Stretching zero-point energy of fluoroborane

Consider the 3 bonds of fluoroborane (SMILES BF), leaving out all other motion: 1 is B–F (1.321 Å, a = 2.06 Å⁻¹); 2 and 3 are B–H (1.192 Å, a = 1.67 Å⁻¹). With Δrᵢ a bond's extension and aᵢ its Morse parameter, let xᵢ = aᵢΔrᵢ ∈ ℝ, pᵢ = −i∂/∂xᵢ and yᵢ = 1 − exp(−xᵢ). Wilson's kinetic matrix and B3LYP/def2-TZVPP force constants, rounded and without couplings under 0.4%, give symmetric matrices g and f. In cm⁻¹, H = p·gp + y·fy, with

p·gp = 10.3p₁² + 50.9(p₂² + p₃²) − 4.9(p₁p₂ + p₁p₃) − 4.8p₂p₃,
y·fy = 41700y₁² + 34300(y₂² + y₃²) + 3600(y₁y₂ + y₁y₃) + 710y₂y₃.

Bound its lowest eigenvalue E. All claims are about this model, not about experiment.

Bounds, including any figure marked "at least", are rounded outwards (lower ones down, upper ones up); within lower bounds, ε and d·η/2 are rounded up, and the bonds' energies down. The percentages below come from the printed numbers.

Uncoupled, each bond would be a Morse oscillator with energy √(gᵢᵢfᵢᵢ) − gᵢᵢ/4, in all 652.795 + 2·1308.589 = 3269.973. Since |2gᵢⱼpᵢpⱼ| ≤ ε(gᵢᵢpᵢ² + gⱼⱼpⱼ²) for ε = |gᵢⱼ|/√(gᵢᵢgⱼⱼ), and likewise for f, paying for the cross terms leaves the shares (0.784, 0.844, 0.844) of the gᵢᵢ and (0.904, 0.941, 0.941) of the fᵢᵢ. So E ≥ 549.71 + 2·1166.79 = 2883.29, and with one quantum in bond 1 the next level is at least 3970.6.

Completing a square with any vector field F(x) gives p·gp ≥ div F − F·g⁻¹F. Take F = N(y − η) for a matrix N with diagonal d, so that div F = Σdᵢ(1 − yᵢ), and put η = f⁻¹d/2. What remains is a quadratic form, and

E ≥ tr N − d·η/2 whenever f − Nᵀg⁻¹N ⪰ 0.

For N = diag(594, 1259.1, 1259.1) that matrix has the pivots 6600, 2100, 1.57, and E ≥ 3112.2 − 24.17. The choice N = √(gf) makes the matrix vanish. Its trace is half the sum of the harmonic frequencies 1294.8, 2587.3, 2690.2, which before their rounding is at least 3286.128. It has d = (648.20, 1318.96, 1318.96) and η = (0.00616, 0.0187, 0.0187), whose unrounded values give d·η/2 ≤ 26.674. A rounded version that passes the test exactly is N = [648.2, −34.19, −34.19; −7.66, 1318.96, −26.13; −7.66, −26.13, 1318.96], which gives 3259.446.

From above, take the product of exp(−bᵢ(1 − mᵢ)xᵢ + bᵢyᵢ), with b = (63.63, 25.96, 25.96) and means ⟨y⟩ = m = (0.00624, 0.0187, 0.0187). Its energy is 1622.30 (kinetic) + 1622.19 (variances) + 26.70 (m·fm). Ritz's method multiplies it by polynomials in y. Each distance below is to the best opposite bound, 3259.50697 or 3259.50766, relative to the anharmonic correction 26.674.

method | bound | distance | time
N diagonal | ≥ 3088.03 | 643% | 20 ms
N full (9 entries) | ≥ 3259.454 | 0.20% | 3 ms
degree 0 (1 function) | ≤ 3271.2 | 44% | 20 ms
degree 2 (10 functions) | ≤ 3259.73 | 0.84% | 20 ms
degree 4 (35 functions) | ≤ 3259.5111 | 0.015% | 20 ms
degree 6 (84 functions) | ≤ 3259.50766 | 0.0026% | 20 ms

Temple's inequality, with the variance 0.4803 at degree 6 and the next level's bound 3970.6, gives E ≥ 3259.50697. That beats the full N. So 3259.50697 ≤ E ≤ 3259.50766 for fluoroborane, and the uncoupled value is too high by at least 10.

Forcing some entries of N to zero, and maximizing its trace again, shows what the 2 kinds of pair with the largest |NᵢⱼNⱼᵢ| are worth; the loss is the fall in the lower bound. Couplings are relative to the geometric mean of the diagonal, and the correlation of the y's is the Ritz state's.

pairs | bonds | in g | in f | correlation | loss
(2,3) | B–H, B–H | −0.047 | 0.010 | −0.027 | 50
(1,2) (1,3) | B–F, B–H | −0.107 | 0.048 | −0.073 | 82

For other masses, recalculate the full N, and the Ritz value at degree 6 with b and m adapted to the new g. A deuteron on bond 2 makes g₂₂ = 27.59 and 2913.867 ≤ E ≤ 2913.929.

Gaps and ratios use the printed bounds unless stated. Intermediate decimals and uncertified values are each rounded from full precision. The final lower bound is from Temple's inequality. The rounded N that is printed proves less.